Two coupled potential curves

(a) A particle on the line with two internal states has H = −d²/dx² + [[V₁, C], [C, V₂]] (ħ²/2m = 1), with V₁ = 4x² + x, V₂ = x² − x + 2 and C = x. Enclose its lowest energy E₀.
(b) As in (a), with V₂ = x² − 4x + 2.
(c) As in (a), with V₂ = x² − 6x + 2.

Bounds are rounded outwards (lower ones down, upper ones up). Gaps and percentages come from the rounded numbers as printed.

(a) Each channel obeys −d²/dx² ≥ W′ − W² with a W of its own. So with Uᵢ = Vᵢ + Wᵢ′ − Wᵢ², H ≥ E if U₁ > E and (U₁ − E)(U₂ − E) ≥ C² everywhere.

Take W₁ = W₂ = 2x/3 + 1/3, and E = 1/3. Then
  U₁ − E = 32x²/9 + 5x/9 + 2/9 = (32/9)(x + 5/64)² + 77/384
  U₂ − E = 5x²/9 − 13x/9 + 20/9
  (U₁ − E)(U₂ − E) − C² = 160x⁴/81 − 391x³/81 + 56x²/9 + 74x/81 + 40/81 = (160/81)x²(x − 391/320)² + (1369/3240)(x + 40/37)² + 29555x²/10368
so E₀ ≥ 1/3 > 0.333.

Take W₁ = 7x/4 + 1/4 and W₂ = 3x/4 − 1/4, and E = 19/12. Then
  U₁ − E = 15x²/16 + x/8 + 5/48 = (15/16)(x + 1/15)² + 1/10
  U₂ − E = 7x²/16 − 5x/8 + 53/48
  (U₁ − E)(U₂ − E) − C² = 105x⁴/256 − 17x³/32 + x²/384 + 7x/96 + 265/2304 = (x − 1)²[(105/256)(x + 37/105)² + 2/35] + x²/16 + 1/144
so E₀ ≥ 19/12 > 1.583.

Upper bound. Put exp(−a(x − bᵢ)²/2) in channel i, with overlap exp(−a(b₁ − b₂)²/4). For a = 2, b₁ = −1/6 and b₂ = 5/6, the channels' energies are 1 + 1 − 1/18 = 35/18 and 1 + 1/4 + 67/36 = 28/9, and their coupling is e^(−1/2)/3. So E₀ ≤ 91/36 − √((7/12)² + 1/(9e)) < 1.911.

So 1.583 ≤ E₀ ≤ 1.911, a gap of 17% of the height above the lower adiabatic curve's minimum (1.93). Numerically (uncertified) E₀ ≈ 1.8590. On the same scale the lower bounds 0.333 and 1.583 miss it by 79% and 14%, and the upper by 2.7%.

(b) Take W₁ = W₂ = 5x/8 − 5/4, and E = −5/3. Then
  U₁ − E = 231x²/64 + 41x/16 + 35/48 = (231/64)(x + 82/231)² + 169/616
  U₂ − E = 39x²/64 − 39x/16 + 131/48
  (U₁ − E)(U₂ − E) − C² = 9009x⁴/4096 − 3705x³/512 + 1561x²/512 + 2003x/384 + 4585/2304 = (x − 2)²[(9009/4096)(x + 82/231)² + 1871/19712] + (1/8)(x + 11/6)² + 47/576
so E₀ ≥ −5/3 > −1.667.

For a = 1, b₁ = 2 and b₂ = 2, the channels' energies are 1/2 + 2 + 18 = 41/2 and 1/2 + 1/2 − 2 = −1, and their coupling is 2. So E₀ ≤ 39/4 − √((43/4)² + 4) = 39/4 − √1913/4 < −1.184.

So −1.667 ≤ E₀ ≤ −1.184, a gap of 48% of the height above the lower adiabatic curve's minimum (1.00). Numerically (uncertified) E₀ ≈ −1.1938. On the same scale the lower bound misses it by 47%, and the upper by 0.98%.

(c) Take W₁ = W₂ = 3x/4 − 9/4, and E = −13/2. Then
  U₁ − E = 55x²/16 + 35x/8 + 35/16 = (35/16)(x + 1)² + 5x²/4
  U₂ − E = 7x²/16 − 21x/8 + 67/16
  (U₁ − E)(U₂ − E) − C² = 385x⁴/256 − 455x³/64 + 367x²/128 + 805x/64 + 2345/256 = (x − 3)²[(385/256)(x + 7/11)² + 2905/14432] + (1/164)(x + 35/2)²
so E₀ ≥ −13/2 = −6.5.

For a = 1, b₁ = 3 and b₂ = 3, the channels' energies are 1/2 + 2 + 39 = 83/2 and 1/2 + 1/2 − 7 = −6, and their coupling is 3. So E₀ ≤ 71/4 − √((95/4)² + 9) = 71/4 − √9169/4 < −6.1887.

So −6.5000 ≤ E₀ ≤ −6.1887, a gap of 31% of the height above the lower adiabatic curve's minimum (1.00). Numerically (uncertified) E₀ ≈ −6.19260. On the same scale the lower bound misses it by 31%, and the upper by 0.39%.